BC₄²⁸⁺ as an even chain of five, lowest π state: a lower bound from the local energy, built term by term

An electron moves around these fixed nuclei, with positions (x, y, z) in bohr:
  1: charge 5 at (0, 0, −1.529)
  2: charge 6 at (0, 0, −0.829)
  3: charge 6 at (0, 0, −0.129)
  4: charge 6 at (0, 0, 0.571)
  5: charge 6 at (0, 0, 1.271)
E is the lowest level that is odd in x. In atomic units, without the constant repulsion between the nuclei, H = −∇²/2 + V, where V is the sum over the nuclei of −(charge)/(distance from the nucleus). The lowest such state is χ = x times a positive function, as it has no nodes beyond those that its symmetry forces. Since ∇²χ = 0, ∇²(χf) = χΔf, where Δf = ∇²f + 2∇χ·∇f/χ.
A variational calculation with many Gaussians gives E ≈ −26.65 (computed). The task is to prove a lower bound without a basis set.

Terms that are alike share a coefficient, and are written as sums:
  Σ is over all the nuclei
  Σ_A is over nucleus 1
  Σ_B is over nucleus 2
  Σ_C is over nucleus 3
  Σ_D is over nucleus 4
  Σ_F is over nucleus 5
  Σ_K is over the pair (1, 2), 0.70 apart
  Σ_L is over the pair (2, 3), 0.70 apart
  Σ_M is over the pair (3, 4), 0.70 apart
  Σ_N is over the pair (4, 5), 0.70 apart
Inside a sum, a is the electron's distance from the first nucleus and b from the second. So |∇a| = 1 and Δa = 4/a, and c = ∇a·∇b is the cosine of the angle between the directions to the two nuclei. Also r² = x² + y² + z².

The local energy of φ = χ exp(−S) is
  W = Hφ/φ = V + ΔS/2 − |∇S|²/2.
For any state ψ of this symmetry, integration by parts gives ⟨ψ|H − W|ψ⟩ = ∫|∇ψ − ψ∇φ/φ|²/2 ≥ 0, so E ≥ inf W (Barta's inequality). Here S must be finite inside the region. It may have cusps, but no kink across a surface, which would add a delta function to W. W is concave in the coefficients of S, so optimizing them is a convex problem with one constraint for each configuration, and only a few constraints are active. Adding a multiple of f to S changes W at the rate Δf/2 − ∇S·∇f. It can raise the best bound by at most its coefficient times the sum of these rates, weighted by the active constraints' Lagrange multipliers. Limits are for ε → 0⁺. Where W diverges, the constraint is that its leading coefficient is not negative, and the rates are those of that coefficient. The rates use the printed coefficients. Multipliers and optimized values are only computed. The multipliers add up to 1, apart from those where W diverges, and negligible ones are left out. “Proved” means that W ≥ the bound was verified for all configurations by interval arithmetic on boxes, with 1/r as a coordinate far away, and with each pole bounded through its coefficient. Proved bounds are rounded down, and the gaps and their percentages come from the bounds and E as printed.

Start with S = α Σ_A(a) + β Σ_B(a) + γ Σ_C(a) + δ Σ_D(a) + η Σ_F(a), a product of orbitals on all the nuclei. W's poles at the nuclei must not be negative, so α ≥ 5/2, β ≥ 3, γ ≥ 3, δ ≥ 3 and η ≥ 3. But far away all the ∇a are parallel, so |∇S|² tends to at least 841/4, and the best bound is only −841/8. S needs each cusp only near its own nucleus.

Each new term comes from a scan of simple ones, with additive constants sized from the variational calculation. Every candidate in turn is added, with all the coefficients roughly optimized, and one is picked by how close its bound comes to the computed E, with a penalty for a long formula. The other candidates shown are sampled afterwards, favouring those that gain, but leaving out any that beat it or nearly tie. Pairs of the candidates shown are tried too, though some may be skipped. A pair is kept only if it looks clearly better than those tried that include the term picked and have no tiny coefficient. The search also tries dropping a term that it added earlier, or changing any additive constant in it. These tries are reported only when they are adopted.

Round 1. About 400 candidates are tried for a term ζf, including these:
  f = ln(Σ_A(exp(−3a)) + Σ_B(exp(−3a)) + 1.5 Σ_C(exp(−3a)) + Σ_D(exp(−3a)) + Σ_F(exp(−3a))).
  f = Σ_L(1/(0.2 + ab)), Δf = Σ_L(−4a/(b(0.2 + ab)²) − 4b/(a(0.2 + ab)²) − 2c/(0.2 + ab)² + 2a²/(0.2 + ab)³ + 2b²/(0.2 + ab)³ + 4abc/(0.2 + ab)³).
  f = Σ_N(ab/(0.2 + a + b)), Δf = Σ_N(4a/(b(0.2 + a + b)) + 4b/(a(0.2 + a + b)) + 2c/(0.2 + a + b) − 2a(3 + c)/(0.2 + a + b)² − 2b(3 + c)/(0.2 + a + b)² + 4ab(1 + c)/(0.2 + a + b)³).
  f = ln(Σ_A(exp(−6a)) + Σ_B(exp(−6a)) + Σ_C(exp(−6a)) + 0.7 Σ_D(exp(−6a)) + Σ_F(exp(−6a))).
With all the coefficients optimized again:
  f | best ζ | bound
  ln(Σ_A(exp(−3a)) + Σ_B(exp(−3a)) + 1.5 Σ_C(exp(−3a)) + Σ_D(exp(−3a)) + Σ_F(exp(−3a))) | −1.1 | −26.92
  Σ_L(1/(0.2 + ab)) | −1.0 | −32.64
  Σ_N(ab/(0.2 + a + b)) | 17 | −67.99
  ln(Σ_A(exp(−6a)) + Σ_B(exp(−6a)) + Σ_C(exp(−6a)) + 0.7 Σ_D(exp(−6a)) + Σ_F(exp(−6a))) | −0.53 | −28.45
Keep ln(Σ_A(exp(−3a)) + Σ_B(exp(−3a)) + 1.5 Σ_C(exp(−3a)) + Σ_D(exp(−3a)) + Σ_F(exp(−3a))), so that S = α Σ_A(a) + β Σ_B(a) + γ Σ_C(a) + δ Σ_D(a) + η Σ_F(a) + ζ ln(Σ_A(exp(−3a)) + Σ_B(exp(−3a)) + 1.5 Σ_C(exp(−3a)) + Σ_D(exp(−3a)) + Σ_F(exp(−3a))).
With ζ = −1.073, η = 0.8, δ = 0.74, γ = 0.28, β = 0.95 and α = 0.417, E ≥ −26.93 is proved, which leaves a gap of 0.28 to the computed E.
At the optimum, the active constraints are:
  (1) (0.41, 0, 0.28), 0.50 from nucleus 4: multiplier 0.54
  (2) (0.46, 0, −0.4), 0.53 from nucleus 3: multiplier 0.37
  (3) (0, 0, 1.73), 0.46 from nucleus 5: multiplier 0.06
  (4) (0.08, 0, −1.02), 0.21 from nucleus 2: multiplier 0.03
  (5) (ε, 0, −0.129), on nucleus 3: εW → 2γ − 5.07ζ − 6 (to three digits), multiplier 0.16

Round 2. About 370 candidates are tried for a term κf, including these:
  f = Σ_C(a²/(0.5 + a)), Δf = Σ_C(10/(0.5 + a) − 8a/(0.5 + a)² + 2a²/(0.5 + a)³).
  f = Σ_C(a²/(0.2 + a)), Δf = Σ_C(10/(0.2 + a) − 8a/(0.2 + a)² + 2a²/(0.2 + a)³).
  f = ln(Σ(1/(0.1 + a²))), for which, with m for the sum, ∇m = Σ((−2a/(0.1 + a²)²)∇a), Δm = Σ(8a²/(0.1 + a²)³ − 10/(0.1 + a²)²) and Δf = Δm/m − |∇m|²/m².
  f = ln(Σ_A(exp(−4a)) + Σ_B(exp(−4a)) + Σ_C(exp(−4a)) + 0.5 Σ_D(exp(−4a)) + Σ_F(exp(−4a))).
  f = Σ_K(ln(a + b)), Δf = Σ_K(4/(a(a + b)) + 4/(b(a + b)) − 2(1 + c)/(a + b)²).
  f = Σ_M(b/(0.2 + a)), Δf = Σ_M(4/(b(0.2 + a)) − 4b/(a(0.2 + a)²) − 2c/(0.2 + a)² + 2b/(0.2 + a)³).
  f = Σ_L(b/(0.5 + a)), Δf = Σ_L(4/(b(0.5 + a)) − 4b/(a(0.5 + a)²) − 2c/(0.5 + a)² + 2b/(0.5 + a)³).
With all the coefficients optimized again:
  f | rates at (1), (2), (3), (4), (5) | weighted sum | best κ | bound
  Σ_C(a²/(0.5 + a)) | 0.45, 0.034, −5.1, −1.3, 0 | −0.089 | −0.17 | −26.913
  Σ_C(a²/(0.2 + a)) | 0.38, −0.13, −5.3, −1.6, 0 | −0.21 | −0.16 | −26.906
  ln(Σ(1/(0.1 + a²))) | 0.85, 2.1, 7.4, −13, 0 | 1.3 | 0.12 | −26.853
  ln(Σ_A(exp(−4a)) + Σ_B(exp(−4a)) + Σ_C(exp(−4a)) + 0.5 Σ_D(exp(−4a)) + Σ_F(exp(−4a))) | 1.2, 2.4, 8.6, −18, −7.3 | 0.34 | 0.18 | −26.870
  Σ_K(ln(a + b)) | −0.41, 0.44, −2.0, 18, 0 | 0.36 | 0.031 | −26.918
  Σ_M(b/(0.2 + a)) | 2.1, 0.66, −0.92, 0.21, −35 | −4.3 | −0.0098 | −26.904
  Σ_L(b/(0.5 + a)) | 0.035, −0.43, −0.67, −12, 1.7 | −0.27 | −0.060 | −26.918
Keep ln(Σ(1/(0.1 + a²))), so that S = α Σ_A(a) + β Σ_B(a) + γ Σ_C(a) + δ Σ_D(a) + η Σ_F(a) + ζ ln(Σ_A(exp(−3a)) + Σ_B(exp(−3a)) + 1.5 Σ_C(exp(−3a)) + Σ_D(exp(−3a)) + Σ_F(exp(−3a))) + κ ln(Σ(1/(0.1 + a²))).
With κ = 0.11, ζ = −1.173, η = 0.78, δ = 0.774, γ = 0.22, β = 0.94 and α = 0.458, E ≥ −26.86 is proved, which leaves a gap of 0.21.
At the optimum, the active constraints are:
  (1) (0.44, 0, 0.31), 0.51 from nucleus 4: multiplier 0.61
  (2) (0.71, 0, −0.42), 0.77 from nucleus 3: multiplier 0.18
  (3) (0.18, 0, −0.26), 0.22 from nucleus 3: multiplier 0.12
  (4) (0.1, 0, −1.01), 0.21 from nucleus 2: multiplier 0.04
  (5) (0, 0, 1.91), 0.64 from nucleus 5: multiplier 0.04
  (6) (0.23, 0, 0.67), 0.25 from nucleus 4: multiplier 0.01

Round 3. About 370 candidates are tried for a term νf, including these:
  f = ln(Σ_A(exp(−4a)) + Σ_B(exp(−4a)) + Σ_C(exp(−4a)) + 0.5 Σ_D(exp(−4a)) + Σ_F(exp(−4a))).
  f = Σ_N(ln(0.1 + (a − b)²)), Δf = Σ_N(8(a − b)/(a(0.1 + (a − b)²)) − 8(a − b)/(b(0.1 + (a − b)²)) + 4(1 − c)/(0.1 + (a − b)²) + 8(a − b)²(c − 1)/(0.1 + (a − b)²)²).
  f = z²/(0.1 + r²), Δf = 2/(0.1 + r²) − 18z²/(0.1 + r²)² + 8r²z²/(0.1 + r²)³.
  f = 1/Σ(1/(0.3 + a)), for which, with m for the sum, ∇m = Σ((−1/(0.3 + a)²)∇a), Δm = Σ(2/(0.3 + a)³ − 4/(a(0.3 + a)²)) and Δf = 2|∇m|²/m³ − Δm/m².
  f = Σ_N((a − b)²), Δf = Σ_N(20 − 8a/b − 8b/a − 4c).
With all the coefficients optimized again:
  f | rates at (1), (2), (3), (4), (5), (6) | weighted sum | best ν | bound
  ln(Σ_A(exp(−4a)) + Σ_B(exp(−4a)) + Σ_C(exp(−4a)) + 0.5 Σ_D(exp(−4a)) + Σ_F(exp(−4a))) | 2.3, 8.9, −17, −18, 14, −9.4 | 0.71 | 0.18 | −26.796
  Σ_N(ln(0.1 + (a − b)²)) | −0.42, 0.70, −1.9, −0.84, −3.9, −2.8 | −0.58 | −0.056 | −26.826
  z²/(0.1 + r²) | 0.15, 0.96, −7.5, −3.7, −1.2, −4.5 | −0.88 | −0.014 | −26.846
  1/Σ(1/(0.3 + a)) | −0.054, −0.41, 0.80, 0.93, −1.1, 0.53 | −0.012 | no gain (meaning under about 1% of what is left to gain)
  Σ_N((a − b)²) | 0.37, 0.42, −1.1, −0.50, −2.3, 1.8 | 0.075 | no gain
Keep ln(Σ_A(exp(−4a)) + Σ_B(exp(−4a)) + Σ_C(exp(−4a)) + 0.5 Σ_D(exp(−4a)) + Σ_F(exp(−4a))), so that S = α Σ_A(a) + β Σ_B(a) + γ Σ_C(a) + δ Σ_D(a) + η Σ_F(a) + ζ ln(Σ_A(exp(−3a)) + Σ_B(exp(−3a)) + 1.5 Σ_C(exp(−3a)) + Σ_D(exp(−3a)) + Σ_F(exp(−3a))) + κ ln(Σ(1/(0.1 + a²))) + ν ln(Σ_A(exp(−4a)) + Σ_B(exp(−4a)) + Σ_C(exp(−4a)) + 0.5 Σ_D(exp(−4a)) + Σ_F(exp(−4a))).
With ν = 0.18, κ = 0.12, ζ = −1.467, η = 0.76, δ = 0.71, γ = 0.21, β = 0.79 and α = 0.56, E ≥ −26.803 is proved, which leaves a gap of 0.15.
At the optimum, the active constraints are:
  (1) (0.46, 0, −0.52), 0.55 from nucleus 2: multiplier 0.43
  (2) (0.66, 0, 0.15), 0.72 from nucleus 3: multiplier 0.22
  (3) (0.24, 0, −0.11), 0.24 from nucleus 3: multiplier 0.14
  (4) (0.28, 0, 0.64), 0.29 from nucleus 4: multiplier 0.13
  (5) (0.26, 0, 0.11), 0.35 from nucleus 3: multiplier 0.05
  (6) (0, 0, 1.95), 0.68 from nucleus 5: multiplier 0.03

Round 4. About 360 candidates are tried for a term τf, including these:
  f = Σ_M((a − b)²), Δf = Σ_M(20 − 8a/b − 8b/a − 4c).
  f = Σ_F(1/(0.1 + a²)), Δf = Σ_F(8a²/(0.1 + a²)³ − 10/(0.1 + a²)²).
  f = ln(Σ_A(exp(−2.5a)) + 0.2 Σ_B(exp(−2.5a)) + Σ_C(exp(−2.5a)) + Σ_D(exp(−2.5a)) + Σ_F(exp(−2.5a))).
  f = z/√(1 + r²), Δf = 3r²z/((1 + r²)²√(1 + r²)) − 7z/((1 + r²)√(1 + r²)).
  f = Σ_N(a/(a + b)), Δf = Σ_N(4/(a(a + b)) − 2(3 + c)/(a + b)² − 4a/(b(a + b)²) + 4a(1 + c)/(a + b)³).
  f = Σ_K(ab/(0.2 + a + b)), Δf = Σ_K(4a/(b(0.2 + a + b)) + 4b/(a(0.2 + a + b)) + 2c/(0.2 + a + b) − 2a(3 + c)/(0.2 + a + b)² − 2b(3 + c)/(0.2 + a + b)² + 4ab(1 + c)/(0.2 + a + b)³).
  f = Σ_K(ln(1 + (a − b)²)), Δf = Σ_K(8(a − b)/(a(1 + (a − b)²)) − 8(a − b)/(b(1 + (a − b)²)) + 4(1 − c)/(1 + (a − b)²) + 8(a − b)²(c − 1)/(1 + (a − b)²)²).
The rates are left out, because not all their weighted sums are reliable.
With all the coefficients optimized again:
  f | best τ | bound
  Σ_M((a − b)²) | no gain
  Σ_F(1/(0.1 + a²)) | 0.011 | −26.793
  ln(Σ_A(exp(−2.5a)) + 0.2 Σ_B(exp(−2.5a)) + Σ_C(exp(−2.5a)) + Σ_D(exp(−2.5a)) + Σ_F(exp(−2.5a))) | 0.46 | −26.770
  z/√(1 + r²) | no gain
  Σ_N(a/(a + b)) | no gain
  Σ_K(ab/(0.2 + a + b)) | −0.85 | −26.780
  Σ_K(ln(1 + (a − b)²)) | 0.29 | −26.783
Keep ln(Σ_A(exp(−2.5a)) + 0.2 Σ_B(exp(−2.5a)) + Σ_C(exp(−2.5a)) + Σ_D(exp(−2.5a)) + Σ_F(exp(−2.5a))), so that S = α Σ_A(a) + β Σ_B(a) + γ Σ_C(a) + δ Σ_D(a) + η Σ_F(a) + ζ ln(Σ_A(exp(−3a)) + Σ_B(exp(−3a)) + 1.5 Σ_C(exp(−3a)) + Σ_D(exp(−3a)) + Σ_F(exp(−3a))) + κ ln(Σ(1/(0.1 + a²))) + ν ln(Σ_A(exp(−4a)) + Σ_B(exp(−4a)) + Σ_C(exp(−4a)) + 0.5 Σ_D(exp(−4a)) + Σ_F(exp(−4a))) + τ ln(Σ_A(exp(−2.5a)) + 0.2 Σ_B(exp(−2.5a)) + Σ_C(exp(−2.5a)) + Σ_D(exp(−2.5a)) + Σ_F(exp(−2.5a))).
With τ = 0.5, ν = 0.52, κ = 0.11, ζ = −2.334, η = 0.85, δ = 0.65, γ = 0.28, β = 0.6 and α = 0.648, E ≥ −26.776 is proved, which leaves a gap of 0.13.
At the optimum, the active constraints are:
  (1) (0.58, 0, 0.01), 0.60 from nucleus 3: multiplier 0.52
  (2) (0.27, 0, −0.17), 0.27 from nucleus 3: multiplier 0.22
  (3) (0.29, 0, 0.58), 0.29 from nucleus 4: multiplier 0.13
  (4) (0.44, 0, −0.59), 0.50 from nucleus 2: multiplier 0.08
  (5) (0.16, 0, −1), 0.23 from nucleus 2: multiplier 0.03
  (6) (0, 0, 1.95), 0.68 from nucleus 5: multiplier 0.02

Round 5. About 340 candidates are tried for a term ξf, including these:
  f = Σ_C(1/(0.2 + a²)), Δf = Σ_C(8a²/(0.2 + a²)³ − 10/(0.2 + a²)²).
  f = Σ_N(ln(a + b)), Δf = Σ_N(4/(a(a + b)) + 4/(b(a + b)) − 2(1 + c)/(a + b)²).
  f = Σ_K(ab/(a + b)), Δf = Σ_K(4a/(b(a + b)) + 4b/(a(a + b)) + 2c/(a + b) − 2a(3 + c)/(a + b)² − 2b(3 + c)/(a + b)² + 4ab(1 + c)/(a + b)³).
  f = ln(Σ(1/(1 + a)⁴)), for which, with m for the sum, ∇m = Σ((−4/(1 + a)⁵)∇a), Δm = Σ(20/(1 + a)⁶ − 16/(a(1 + a)⁵)) and Δf = Δm/m − |∇m|²/m².
With all the coefficients optimized again:
  f | rates at (1), (2), (3), (4), (5), (6) | weighted sum | best ξ | bound
  Σ_C(1/(0.2 + a²)) | 9.38, −24.6, 3.39, 6.03, 4.89, 1.26 | 0.56 | 0.0078 | −26.767
  Σ_N(ln(a + b)) | −0.80, 0.047, 4.0, −0.78, −1.4, −4.6 | −0.082 | −0.036 | −26.768
  Σ_K(ab/(a + b)) | −0.42, 0.89, −0.41, 0.49, 1.7, −2.9 | −0.044 | −0.57 | −26.756
  ln(Σ(1/(1 + a)⁴)) | 3.5, −5.1, −4.0, 1.1, −8.3, 8.9 | 0.20 | 0.10 | −26.752
Keep ln(Σ(1/(1 + a)⁴)), so that S = α Σ_A(a) + β Σ_B(a) + γ Σ_C(a) + δ Σ_D(a) + η Σ_F(a) + ζ ln(Σ_A(exp(−3a)) + Σ_B(exp(−3a)) + 1.5 Σ_C(exp(−3a)) + Σ_D(exp(−3a)) + Σ_F(exp(−3a))) + κ ln(Σ(1/(0.1 + a²))) + ν ln(Σ_A(exp(−4a)) + Σ_B(exp(−4a)) + Σ_C(exp(−4a)) + 0.5 Σ_D(exp(−4a)) + Σ_F(exp(−4a))) + τ ln(Σ_A(exp(−2.5a)) + 0.2 Σ_B(exp(−2.5a)) + Σ_C(exp(−2.5a)) + Σ_D(exp(−2.5a)) + Σ_F(exp(−2.5a))) + ξ ln(Σ(1/(1 + a)⁴)).
With ξ = 0.1, τ = 0.5, ν = 0.5, κ = 0.05, ζ = −2.33, η = 0.86, δ = 0.657, γ = 0.27, β = 0.614 and α = 0.65, E ≥ −26.755 is proved, which leaves a gap of 0.11.

In all, S = 0.65 Σ_A(a) + 0.614 Σ_B(a) + 0.27 Σ_C(a) + 0.657 Σ_D(a) + 0.86 Σ_F(a) − 2.33 ln(Σ_A(exp(−3a)) + Σ_B(exp(−3a)) + 1.5 Σ_C(exp(−3a)) + Σ_D(exp(−3a)) + Σ_F(exp(−3a))) + 0.05 ln(Σ(1/(0.1 + a²))) + 0.5 ln(Σ_A(exp(−4a)) + Σ_B(exp(−4a)) + Σ_C(exp(−4a)) + 0.5 Σ_D(exp(−4a)) + Σ_F(exp(−4a))) + 0.5 ln(Σ_A(exp(−2.5a)) + 0.2 Σ_B(exp(−2.5a)) + Σ_C(exp(−2.5a)) + Σ_D(exp(−2.5a)) + Σ_F(exp(−2.5a))) + 0.1 ln(Σ(1/(1 + a)⁴))
gives E ≥ −26.755. The gap is 0.39% of the binding energy, −E.